Ground-state bootstrap of coupled anharmonic modes

On the whole of ℝ², with ħ = 1, H = ½(p_x² + p_y²) + V and
  V = 0.25x⁴ + y⁴ − xy² + y³.
Bound the ground energy E₀ on both sides.

Bounds, including derived ones, are rounded outwards (lower ones down, upper ones up). Widths, growth factors and percentages come from the printed numbers, and keep two significant digits.

The partial derivatives of V are
  V_x = x³ − y²
  V_y = 4y³ − 2xy + 3y²
Stationarity, ⟨[H, O]⟩ = 0, gives
  O = xp_x: ⟨p_x²⟩ = ⟨x⁴⟩ − ⟨xy²⟩
  O = yp_y: ⟨p_y²⟩ = 4⟨y⁴⟩ − 2⟨xy²⟩ + 3⟨y³⟩
  O = p_x: ⟨x³⟩ − ⟨y²⟩ = 0
  O = p_y: 4⟨y³⟩ − 2⟨xy⟩ + 3⟨y²⟩ = 0
So E₀ = ⟨ε⟩, with ε = 0.75x⁴ + 3y⁴ − 2.5xy² + 2.5y³.

Every state has ⟨O†O⟩ ≥ 0, and the ground state also has ⟨O†[H, O]⟩ ≥ 0, as O cannot lower its energy. For O = ∂_x + W, with a polynomial W, these are ⟨P⟩ ≥ 0 and ⟨N⟩ ≥ 0, where
  P = xV_x + W² − W_x, N = ½V_xx − 2WV_x + 0.5|∇W|², and likewise in the other variables.

From below:
  O = ∂_x + 0.6x − 0.3y + 0.5x² − 0.9y²: P₁ = 1.25x⁴ − 0.9x²y² + 0.81y⁴ + 0.6x³ − 0.3x²y − 2.08xy² + 0.54y³ + 0.36x² − 0.36xy + 0.09y² − x − 0.6
  O = ∂_y + 0.4 + 0.5x + 0.9y − 0.2x² − 0.2y²: P₂ = 0.04x⁴ + 0.08x²y² + 4.04y⁴ − 0.2x³ − 0.36x²y − 2.2xy² + 2.64y³ + 0.09x² + 0.9xy + 0.65y² + 0.4x + 1.12y − 0.74
  ε − 0.5P₁ − 0.5P₂ = 0.105x⁴ + 0.41x²y² + 0.575y⁴ − 0.2x³ + 0.33x²y − 0.36xy² + 0.91y³ − 0.225x² − 0.27xy − 0.37y² + 0.3x − 0.56y + 0.67
This equals 0.34 + vᵀGv, where the positive pivots of G's Gaussian elimination show that it is a sum of squares:
  v = (y², x², y, x, 1), G = [0.575, 0.205, 0.455, −0.18, −0.389; 0.205, 0.105, 0.165, −0.1, −0.165; 0.455, 0.165, 0.408, −0.135, −0.28; −0.18, −0.1, −0.135, 0.105, 0.15; −0.389, −0.165, −0.28, 0.15, 0.33], pivots ≈ 0.58, 0.032, 0.048, 0.0061, 0.016
Hence E₀ ≥ 0.34.

From above:
  O = ∂_x + 1.8x + 0.2y: N₃ = −3.6x⁴ − 0.4x³y + 3.6xy² + 0.4y³ + 1.5x² + 1.64
  O = ∂_y + 0.2x + 2.8y: N₄ = −1.6xy³ − 22.4y⁴ + 0.8x²y + 10xy² − 16.8y³ + 6y² − x + 3y + 3.94
  −ε − 0.27N₃ − 0.16N₄ − 0.05V_x + 0.19V_y = 0.222x⁴ + 0.108x³y + 0.256xy³ + 0.584y⁴ − 0.05x³ − 0.128x²y − 0.072xy² + 0.84y³ − 0.405x² − 0.38xy − 0.34y² + 0.16x − 0.48y − 1.0732
This equals −1.62 + vᵀGv:
  v = (y², xy, x², y, x, 1), G = [0.584, 0.128, −0.04, 0.42, −0.0901, −0.349; 0.128, 0.08, 0.054, 0.0541, −0.0243, −0.137; −0.04, 0.054, 0.222, −0.0397, −0.025, −0.225; 0.42, 0.0541, −0.0397, 0.358, −0.053, −0.24; −0.0901, −0.0243, −0.025, −0.053, 0.045, 0.08; −0.349, −0.137, −0.225, −0.24, 0.08, 0.5468], pivots ≈ 0.58, 0.052, 0.14, 0.020, 0.015, 0.027
Hence E₀ ≤ 1.62.

Give weight 1 to x and y and weight 2 to each momentum. Both conditions, for all O up to a total weight, and stationarity, for products of two such O, form a semidefinite program in the moments. Its least and greatest ⟨H⟩ bound E₀, and its duals are checked exactly. The width between the bounds is relative to the zero-point energy, E₀ − min V ≈ 1.70.

constraints | free moments | lower | upper | width | seconds
⟨V⟩ with position moments only | 14 | −0.8751 | none | — | 0.01
weight 2, without ⟨O†[H, O]⟩ ≥ 0 | 11 | 0.41 | none | — | 0.02
weight 2 (8 operators) | 17 | 0.41 | 1.42 | 0.59 | 0.02
weight 3 (16 operators) | 35 | 0.816 | 0.913 | 0.057 | 0.07
weight 4 (30 operators) | 52 | 0.827720 | 0.8306 | 0.0017 | 0.3
weight 5 (50 operators) | 85 | 0.82780294 | 0.8278122 | 5.4×10⁻⁶ | 2
weight 6 (80 operators) | 115 | 0.82780338 | 0.82780346 | 4.7×10⁻⁸ | 9

Trial states give E₀ ≤ 0.877 (Hartree product) and E₀ ≤ 0.82780340 (44 oscillator states a variable). The bootstrap's upper bound passes the first at weight 4.

With constraints left out at weight 4, each bound's distance from the opposite end of the best interval, [0.82780338, 0.82780340], grows by the factor in brackets:

restriction | lower | upper
momenta appear in no product | 0.805 (×270) | 1.38 (×200)
no O above weight 2 mixes variables | 0.8261 (×20) | 0.859 (×11)
⟨O†O⟩ only without momenta | 0.61 (×2600) | 0.98 (×54)
no O of weight 4 acts on x | 0.8239 (×47) | 0.854 (×9.4)
no O of weight 4 acts on y | 0.8217 (×73) | 0.884 (×20)

The same constraints bound other means. The further columns are uncertified.

mean of | certified at weight 4 | a loose optimum at weight 2, without ⟨O†[H, O]⟩ ≥ 0 | Hartree product state
x | [0.4217, 0.4262] | 0.37 | 0.41
y | [−0.4685, −0.4639] | −0.39 | −0.42
x² | [0.6280, 0.6316] | 0.78 | 0.58
y² | [0.5785, 0.5836] | 0.76 | 0.52
xy | [−0.2898, −0.2853] | −0.40 | −0.17
x⁴ | [0.9716, 0.9785] | 0.95 | 0.84
p_x² | [0.6199, 0.6223] | 0.47 | 0.63

The covariance of x and y is in [−0.0942, −0.0856], so they are anticorrelated. The variance of x is at least 0.446, so the dipole sum rule makes its polarizability at least 4 × 0.446² ≥ 0.795. A Gaussian with variances 0.4 and 0.31, centred at (0.34, −0.37), gives E₀ ≤ 0.9235, above the best upper bound by 5.6% of the zero-point energy.